3-state Potts model on the breathing pyrochlore lattice, with J₁, J₂ and J₄′

The infinite breathing pyrochlore lattice has sites (0,0,0), (2,2,0), (2,0,2), (0,2,2), repeated with periods (5,5,0), (5,0,5) and (0,5,5), with metric R² = x² + y² + z². Each site has one of 3 colours s, and H = Σ J δ(sᵢ, sⱼ), counting each pair once, with couplings labelled by symmetry class.

class | R² | example | pairs per site
1 | 8 | (0,0,0) to (2,2,0) | 3/2
2 | 18 | (−3,−3,0) to (0,0,0) | 3/2
4′ | 50 | (0,0,0) to (5,5,0) | 3

Bound the ground-state energy per site, E₀, for (J₁, J₂, J₄′) = (4, −1, 2), (3, −2, 1), (−8, −1, 1) and (3, 1, −2).

With spatial averages P = ⟨δ(sᵢ, sⱼ)⟩, the energy per site is E = (3/2)J₁P₁ + (3/2)J₂P₂ + 3J₄′P₄′. An inequality that holds in every state of a small cluster can be averaged over all the cluster's symmetry images. That makes it a linear constraint on these moments in any configuration, periodic or not. Below, a, b, c, … are the values on a cluster's sites, in order, and brackets give the classes of their pairs. Each step adds a constraint that the last optimum violates, and minimizes E again. The steps were picked from a wider search, with the final certificate known.

For (4, −1, 2), E = 6P₁ − (3/2)P₂ + 6P₄′. Term by term, E ≥ −3/2 at the moments (P₁, P₂, P₄′) = (0, 1, 0).
On the regular tetrahedron a (0,0,0), b (2,2,0), c (2,0,2), d (0,2,2) [all pairs in class 1], unit weights give ⟨Σ N²⟩ = 4 + 12P₁ ≥ 4+1+1, or L₁ = −1 + 6P₁ ≥ 0. Here N is the total weight of the sites of one colour, and 3 integers with a given sum have the least Σ N² when as equal as possible. It was −1 at the last optimum; now linear programming gives E ≥ −1/2 at (1/6, 1, 0).
On the straight row a (−3,−3,0), b (0,0,0), c (2,2,0) [bc in class 1; ab in 2; ac in 4′], weights 1, −1, 1 give ⟨Σ N²⟩ = 3 − 2P₁ − 2P₂ + 2P₄′ ≥ 1, or L₂ = 1 − P₁ − P₂ + P₄′ ≥ 0. It was −1/6; now E ≥ −1/4 at (1/6, 5/6, 0).
On (5,2,−3), (0,0,0), (5,5,0) [ac in 2; ab in a further class 3, with R² = 38; bc in 4′], weights −1, 1, 1 give ⟨Σ N²⟩ = 3 − 2P₂ + 2P₄′ − 2P₃ ≥ 1, or 1 − P₂ + P₄′ − P₃ ≥ 0. On the tetrahedron a (0,0,0), b (5,5,0), c (2,0,2), d (0,2,2) [ac, ad, cd in 1; bc, bd in 3; ab in 4′], unit weights give ⟨Σ N²⟩ = 4 + 6P₁ + 2P₄′ + 4P₃ ≥ 4+1+1, or −1 + 3P₁ + P₄′ + 2P₃ ≥ 0. Adding these two with weights 2 and 1 cancels P₃ and leaves L₃ = 1 + 3P₁ − 2P₂ + 3P₄′ ≥ 0. It was −1/6; now E ≥ −1/8 at (1/6, 3/4, 0).
On a (0,−3,−3), b (−3,0,−3), c (−3,−3,0), d (2,2,0), e (2,0,2), f (0,2,2), with [ab] for δ(a, b), add these lines, whose means follow the arrows:
  2([de] + [df] + [ef]) → 6P₁
  −([ab] + [ac] + [bc]) → −3P₂
  2([af] + [be] + [cd]) → 6P₄′
Over 3⁶ states the least sum is −1, so L₄ = 1 + 6P₁ − 3P₂ + 6P₄′ ≥ 0. It was −1/4; now E ≥ 0 at (1/6, 2/3, 0).
The certificate is E = (1/2)L₁ + (1/2)L₄ + 3P₄′, in which no term is negative. From above, a search of periodic cells suggests colour 1 at (0,−3,−3), (−3,0,−3), (−3,−3,0), (0,0,0), (−3,7,0), (0,−3,7), (−3,0,7), (0,0,10); colour 2 at (2,5,−3), (2,2,0), (−5,5,0), (−8,0,2), (0,2,2), (−3,5,2), (5,7,2), (0,−5,5), (−5,0,5), (7,2,5), (2,7,5), (5,2,7); otherwise colour 3, with periods (10,10,0), (10,0,10), (0,10,10) (32-site cell). Per cell 8 of 48, 32 of 48 and 0 of 96 pairs are alike, which matches the optimum, so E₀ = 0.
Relative to the ordering energy (a uniformly random configuration’s energy minus this one’s), 7/2, the gap went 43%, 14%, 7.1%, 3.6%, 0, and dropping one constraint reopens it to 14% (L₁) or 3.6% (L₄). For general couplings the multipliers are (J₁ + 2J₂)/4 on L₁, −J₂/2 on L₄ and 3J₂ + 3J₄′ on P₄′. Varying J₄′ alone, the proof holds for J₄′ ≥ 1. Below 1 the structure is beaten by colour 1 where x − z ≡ 0 mod 3; colour 2 for 1; otherwise colour 3 (12-site cell), with moments (1/6, 1, 1/6).

For (3, −2, 1), E = (9/2)P₁ − 3P₂ + 3P₄′. With L₁ to L₄, E ≥ −7/4 at (1/6, 1, 1/6).
The certificate is E + 7/4 = (1/4)L₁ + (1/2)L₄ + (3/2)(1 − P₂). Take colour 1 where x − z ≡ 0 mod 3; colour 2 for 1; otherwise colour 3 (12-site cell). Per cell 3 of 18, 18 of 18 and 6 of 36 pairs are alike, which matches the optimum, so E₀ = −7/4.
Relative to the ordering energy, 3/2 + 7/4 = 13/4, dropping one constraint reopens the gap to 7.7% (L₁). Dropping just L₄ costs nothing. The simpler choice of colour 1 where y − z ≡ 3 mod 5; colour 2 for 2; otherwise colour 3 (4-site cell) has moments (1/6, 1/6, 1), so the certificate's nonzero terms are L₄ = 15/2 and 1 − P₂ = 5/6, and it lies (1/2)·(15/2) + (3/2)·(5/6) = 5 above the lower bound.

For (−8, −1, 1), E = −12P₁ − (3/2)P₂ + 3P₄′. With L₁ to L₄, E ≥ −12 at (1, 0, 0).
On the regular tetrahedron a (0,−3,−3), b (−3,0,−3), c (−3,−3,0), d (0,0,0) [all pairs in class 2], unit weights give ⟨Σ N²⟩ = 4 + 12P₂ ≥ 4+1+1, or L₅ = −1 + 6P₂ ≥ 0. It was −1; now E ≥ −47/4 at (1, 1/6, 1/6).
The certificate is E + 47/4 = 3L₂ + (1/4)L₅ + 9(1 − P₁). Take colour 1 where x − z ≡ 0, 2, 13 mod 15; colour 2 for 3, 5, 7; otherwise colour 3 (12-site cell). Per cell 18 of 18, 3 of 18 and 6 of 36 pairs are alike, which matches the optimum, so E₀ = −47/4.
Relative to the ordering energy, −7/2 + 47/4 = 33/4, the gap went 3.0%, 0, and dropping one constraint reopens it to 21% (L₂) or 3.0% (L₅). As P₄′ = 1/6 + L₂ + (1/6)L₅ − (1 − P₁), any configuration within ε of E₀ has 1/6 − (1/9)ε ≤ P₄′ ≤ 1/6 + (2/3)ε.

For (3, 1, −2), E = (9/2)P₁ + (3/2)P₂ − 6P₄′. With L₁ to L₅, E ≥ −5 at (1/6, 1/6, 1).
The certificate is E + 5 = (3/4)L₁ + (1/4)L₅ + 6(1 − P₄′). Take colour 1 where y − z ≡ 3 mod 5; colour 2 for 2; otherwise colour 3 (4-site cell). Per cell 1 of 6, 1 of 6 and 12 of 12 pairs are alike, which matches the optimum, so E₀ = −5.
Relative to the ordering energy, 5, dropping one constraint reopens the gap to 15% (L₁) or 5.0% (L₅). For general couplings the multipliers are J₁/4 on L₁, J₂/4 on L₅ and −3J₄′ on (1 − P₄′). Varying J₂ alone, the proof holds for J₂ ≥ 0.

The searches whose results were kept took 0.4 s.